Ising model on the Lieb lattice, with J₁, J₂, J₃, J₃″ and h

The infinite Lieb lattice consists of the integer points (x, y) with no odd coordinate (type A) or one (type B), with metric R² = x² + y². Each site has a spin σ = ±1, and H = Σ J σᵢσⱼ − Σ h σᵢ, counting each pair once, with couplings labelled by symmetry class.

class | R² | example | pairs per site
1 | 1 | (0,0) to (1,0), A–B | 4/3
2 | 2 | (1,0) to (0,1), B–B | 4/3
3 | 4 | (0,0) to (2,0), A–A | 2/3
3″ | 4 | (0,1) to (2,1), B–B, no site at its midpoint | 2/3

Bound the ground-state energy per site, E₀, for (J₁, J₂, J₃, J₃″, h) = (−10, 5, 1, 2, 1), (4, 1, 1, 1, 1), (3, −2, 2, 2, 1), (5, 1, 2, −1, 14), (−3, 2, 1, −2, 2) and (5, 4, 2, 3, 23).

With spatial averages M = ⟨σ⟩ and C = ⟨σᵢσⱼ⟩, the energy per site is E = (4/3)J₁C₁ + (4/3)J₂C₂ + (2/3)J₃C₃ + (2/3)J₃″C₃″ − (1/3)hM_A − (2/3)hM_B. An inequality that holds in every state of a small cluster can be averaged over all the cluster's symmetry images. That makes it a linear constraint on these moments in any configuration, periodic or not. Below, a, b, c, … are the values on a cluster's sites, in order, and brackets give the classes of their pairs. Each step adds a constraint that the last optimum violates, and minimizes E again. The steps were picked from a wider search, with the final certificate known.

For (−10, 5, 1, 2, 1), E = −(1/3)M_A − (2/3)M_B − (40/3)C₁ + (20/3)C₂ + (2/3)C₃ + (4/3)C₃″. Term by term, E ≥ −23 at the moments (M_A, M_B, C₁, C₂, C₃, C₃″) = (1, 1, 1, −1, −1, −1).
On the pair a (0,1), b (2,1) [types BB; in class 3″], L₁ = ⟨(1−a)(1−b)⟩ = 1 − 2M_B + C₃″ ≥ 0. It was −2 at the last optimum; now linear programming gives E ≥ −67/3 at (1, 0, 1, −1, −1, −1).
On (0,0), (1,0) [types AB; in class 1], L₂ = ⟨(1−a)(1+b)⟩ = 1 − M_A + M_B − C₁ ≥ 0. It was −1; now E ≥ −22 at (0, 0, 1, −1, −1, −1).
On the right triangle a (0,0), b (1,0), c (0,1) [types ABB; ab, ac in class 1; bc in 2], ⟨(b+c−a)²⟩ = 3 − 4C₁ + 2C₂ ≥ 1, as the sum is odd, so L₃ = 1 − 2C₁ + C₂ ≥ 0. It was −2; now E ≥ −9 at (1, 0, 0, −1, −1, −1).
On (0,0), (2,0) [types AA; in class 3], L₄ = ⟨(1−a)(1−b)⟩ = 1 − 2M_A + C₃ ≥ 0. It was −2; now E ≥ −26/3 at (0, 0, 1, 1, −1, −1).
On (0,0), (1,0), (2,0) [types ABA; ab, bc in 1; ac in 3], (a−b+c)² ≥ 1 gives L₅ = 1 − 2C₁ + C₃ ≥ 0. It was −2, but (0, 0, 0, −1, −1, −1) still reaches −26/3.
On (1,0), (0,1), (2,1) [types BBB; ab, ac in 2; bc in 3″], (a+b+c)² ≥ 1 gives L₆ = 1 + 2C₂ + C₃″ ≥ 0. It was −2; now E ≥ −49/6 at (1/2, 0, 1/2, 0, 0, −1).
The certificate is E + 49/6 = (1/3)L₁ + (37/6)L₃ + (1/6)L₄ + (1/2)L₅ + (1/4)L₆ + (3/4)(1 + C₃″), in which no term is negative. From above, a search of periodic cells suggests σ = −1 only at (0,0), (1,0), (3,0), (0,1), (0,3), with periods (4,0), (0,4) (12-site 2×2 cell). Per cell 4 of 16, 8 of 16, 4 of 8 and 8 of 8 pairs are antiparallel, which matches the optimum, so E₀ = −49/6.
Relative to the ordering energy (a uniformly random configuration’s energy minus this one’s), 49/6, the gap went 182%, 173%, 169%, 10%, 6.1%, 6.1%, 0, and dropping one constraint reopens it to 8.2% (L₁), 133% (L₃), 6.1% (L₅) or 6.1% (L₆). Dropping just L₄ costs nothing. For general couplings the multipliers are h/3 on L₁, (h − 4J₁ − 4J₃)/6 on L₃, h/6 on L₄, (4J₃ − h)/6 on L₅, (4J₁ + 8J₂ + 4J₃ − h)/12 on L₆ and (8J₃″ − 4J₁ − 8J₂ − 4J₃ − 3h)/12 on (1 + C₃″). Varying h alone, the proof holds for 0 ≤ h ≤ 4. Above 4 the structure is beaten by σ = +1 everywhere, with moments (1, 1, 1, 1, 1, 1).

For (4, 1, 1, 1, 1), E = −(1/3)M_A − (2/3)M_B + (16/3)C₁ + (4/3)C₂ + (2/3)C₃ + (2/3)C₃″. With L₁ to L₆, E ≥ −22/3 at (0, 1, −1, −1, −1, 1).
On the sites of L₂, L₇ = ⟨(1−a)(1−b)⟩ = 1 − M_A − M_B + C₁ ≥ 0. It was −1; now E ≥ −7 at (−1, 1, −1, −1, −1, 1).
On the sites of L₃, (a+b+c)² ≥ 1 gives L₈ = 1 + 2C₁ + C₂ ≥ 0. It was −2; now E ≥ −16/3 at (0, 0, −1, 1, −1, −1).
On the sites of L₅, (a+b+c)² ≥ 1 gives L₉ = 1 + 2C₁ + C₃ ≥ 0. It was −2; now E ≥ −4 at (0, 0, −1, 1, 1, −1).
On the sites of L₆, (b+c−a)² ≥ 1 gives L₁₀ = 1 − 2C₂ + C₃″ ≥ 0. It was −2; now E ≥ −7/2 at (1/2, 0, −1/2, 0, 0, −1).
The certificate is E + 7/2 = (7/24)L₁ + (1/8)L₄ + (1/12)L₇ + (25/12)L₈ + (13/24)L₉ + (3/8)L₁₀. Take σ = −1 only at (0,0), (2,1), (1,2), (3,2), (2,3), with periods (4,0), (0,4) (12-site 2×2 cell). Per cell 12 of 16, 8 of 16, 4 of 8 and 8 of 8 pairs are antiparallel, which matches the optimum, so E₀ = −7/2.
Relative to the ordering energy, 7/2, the gap went 110%, 100%, 52%, 14%, 0, and dropping one constraint reopens it to 9.5% (L₁), 4.8% (L₇), 62% (L₈), 24% (L₉) or 14% (L₁₀). Dropping just L₄ costs nothing. For general couplings the multipliers are (8J₂ + 4J₃ + 8J₃″ + 3h − 4J₁)/24 on L₁, (8J₂ + 4J₃ + 8J₃″ − 4J₁ − h)/24 on L₄, (4J₁ − 8J₂ − 4J₃ − 8J₃″ + 5h)/12 on L₇, (4J₁ + 8J₂ − 4J₃ + 8J₃″ − 3h)/12 on L₈, (4J₁ − 8J₂ + 12J₃ − 8J₃″ + h)/24 on L₉ and (4J₁ − 8J₂ − 4J₃ + 8J₃″ − 3h)/24 on L₁₀. Varying h alone, the proof holds for 4/5 ≤ h ≤ 4. Above 4 the structure is beaten by σ = −1 on type A and σ = +1 on type B, with moments (−1, 1, −1, 1, 1, 1).

For (3, −2, 2, 2, 1), E = −(1/3)M_A − (2/3)M_B + 4C₁ − (8/3)C₂ + (4/3)C₃ + (4/3)C₃″. With L₁ to L₁₀, E ≥ −13/3 at (−1, 1, −1, 1, 1, 1).
The certificate is E + 13/3 = (1/6)L₁ + (1/3)L₇ + (4/3)L₉ + (7/6)L₁₀ + (1 + C₁) + (1/3)(1 − C₂). Take σ = −1 on type A and σ = +1 on type B. Per cell 4 of 4, 0 of 4, 0 of 2 and 0 of 2 pairs are antiparallel, which matches the optimum, so E₀ = −13/3.
Relative to the ordering energy, 13/3, dropping one constraint reopens the gap to 15% (L₇), 62% (L₉) or 54% (L₁₀). Dropping just L₁ costs nothing. As C₃ = 1 + L₉ − 2(1 + C₁), and C₃ ≤ 1 always, any configuration within ε of E₀ has 1 − 2ε ≤ C₃ ≤ 1.

For (5, 1, 2, −1, 14), E = −(14/3)M_A − (28/3)M_B + (20/3)C₁ + (4/3)C₂ + (4/3)C₃ − (2/3)C₃″. With L₁ to L₁₀, E ≥ −38/3 at (0, 1, 0, −1, −1, 1).
On (1,0), (0,1) [types BB; in class 2], L₁₁ = ⟨(1−a)(1−b)⟩ = 1 − 2M_B + C₂ ≥ 0. It was −2; now E ≥ −10 at (0, 1, 0, 1, −1, 1).
The certificate is E + 10 = (14/3)L₇ + L₉ + (4/3)L₁₁ + 2(1 − M_B) + (1/3)(1 + C₃) + (2/3)(1 − C₃″). Take σ = −1 only where x + y ≡ 0 mod 4 (6-site √2×√2 cell). Per cell 4 of 8, 0 of 8, 4 of 4 and 0 of 4 pairs are antiparallel, which matches the optimum, so E₀ = −10.
Relative to the ordering energy, 10, the gap went 27%, 0, and dropping one constraint reopens it to 87% (L₇), 20% (L₉) or 27% (L₁₁). The simpler choice of σ = −1 on type A and σ = +1 on type B has moments (−1, 1, −1, 1, 1, 1), so the certificate's nonzero term is 1 + C₃ = 2, and it lies (1/3)·2 = 2/3 above the lower bound.

For (−3, 2, 1, −2, 2), E = −(2/3)M_A − (4/3)M_B − 4C₁ + (8/3)C₂ + (2/3)C₃ − (4/3)C₃″. With L₁ to L₁₁, E ≥ −14/3 at (0, 0, 0, −1, −1, 1).
The certificate is E + 14/3 = 2L₃ + (1/3)L₄ + (2/3)L₁₁ + (1/3)(1 + C₃) + (4/3)(1 − C₃″). Take σ = −1 only at (0,0), (1,0), (1,2), with periods (2,2), (2,−2) (6-site √2×√2 cell). Per cell 4 of 8, 8 of 8, 4 of 4 and 0 of 4 pairs are antiparallel, which matches the optimum, so E₀ = −14/3.
Relative to the ordering energy, 14/3, dropping one constraint reopens the gap to 57% (L₃), 14% (L₄) or 29% (L₁₁). The simpler choice of σ = −1 only where x ≡ 1 mod 2 (3-site cell) has moments (1, 0, 0, −1, 1, 1), so the certificate's nonzero term is 1 + C₃ = 2, and it lies (1/3)·2 = 2/3 above the lower bound.

For (5, 4, 2, 3, 23), E = −(23/3)M_A − (46/3)M_B + (20/3)C₁ + (16/3)C₂ + (4/3)C₃ + 2C₃″. With L₁ to L₁₁, E ≥ −115/9 at (1/3, 1/3, −1/3, −1/3, −1/3, −1/3).
On the square a (1,0), b (0,1), c (2,1), d (1,2) [types BBBB; ab, ac, bd, cd in 2; ad, bc in 3″], ⟨(a+b+c+d−1)²⟩ = 5 − 8M_B + 8C₂ + 4C₃″ ≥ 1, so L₁₂ = 1 − 2M_B + 2C₂ + C₃″ ≥ 0. It was −2/3; now E ≥ −143/12 at (1/4, 1/2, −1/4, 0, −1/2, 0).
On a (0,0), b (1,0), c (2,0), d (0,1), e (2,1), f (1,2) [types ABABBB; ab, ad, bc, ce in 1; bd, be, df, ef in 2; ac in 3; bf, de in 3″; ae, af, cd, cf in a further class 4, with R² = 5], ⟨(2a+2b+2c+d+e−f−2)²⟩ = 19 − 16M_A − 12M_B + 24C₁ + 4C₂ + 8C₃ − 2C₃″ ≥ 1, so L₁₃ = 9 − 8M_A − 6M_B + 12C₁ + 2C₂ + 4C₃ − C₃″ ≥ 0. It was −1; now E ≥ −106/9 at (1/3, 1/2, −1/6, 0, −1/3, 0).
On a (0,0), b (1,0), c (2,0), d (0,1), e (2,1), f (0,2) [types ABABBA], add these lines, whose means follow the arrows:
  −f − 2(a + c) → −5M_A
  −e − 2(b + d) → −5M_B
  ab + ad + bc + ce + df → 5C₁
  bd + be → 2C₂
  ac + af → 2C₃
  cd − ef → 0, in class 4
Over 2⁶ states the least sum is −5, so L₁₄ = 5 − 5M_A − 5M_B + 5C₁ + 2C₂ + 2C₃ ≥ 0. It was −2/3; now E ≥ −23/2 at (1/2, 1/2, 0, 0, 0, 0).
The certificate is E + 23/2 = (11/12)L₁ + (1/2)L₄ + (55/12)L₇ + (7/3)L₁₁ + (13/12)L₁₂ + (5/12)L₁₄. Take σ = −1 only at (0,0), (1,2), (3,2), with periods (4,0), (0,4) (12-site 2×2 cell). Per cell 8 of 16, 8 of 16, 4 of 8 and 4 of 8 pairs are antiparallel, which matches the optimum, so E₀ = −23/2.
Relative to the ordering energy, 23/2, the gap went 11%, 3.6%, 2.4%, 0, and dropping one constraint reopens it to 5.3% (L₁), 4.3% (L₄), 16% (L₇), 20% (L₁₁), 6.3% (L₁₂) or 2.4% (L₁₄). As M_B = 1/2 − (1/4)L₁ − (1/2)L₁₁ + (1/4)L₁₂, any configuration within ε of E₀ has 1/2 − (3/11)ε ≤ M_B ≤ 1/2 + (3/13)ε.

The searches whose results were kept took 0.6 s.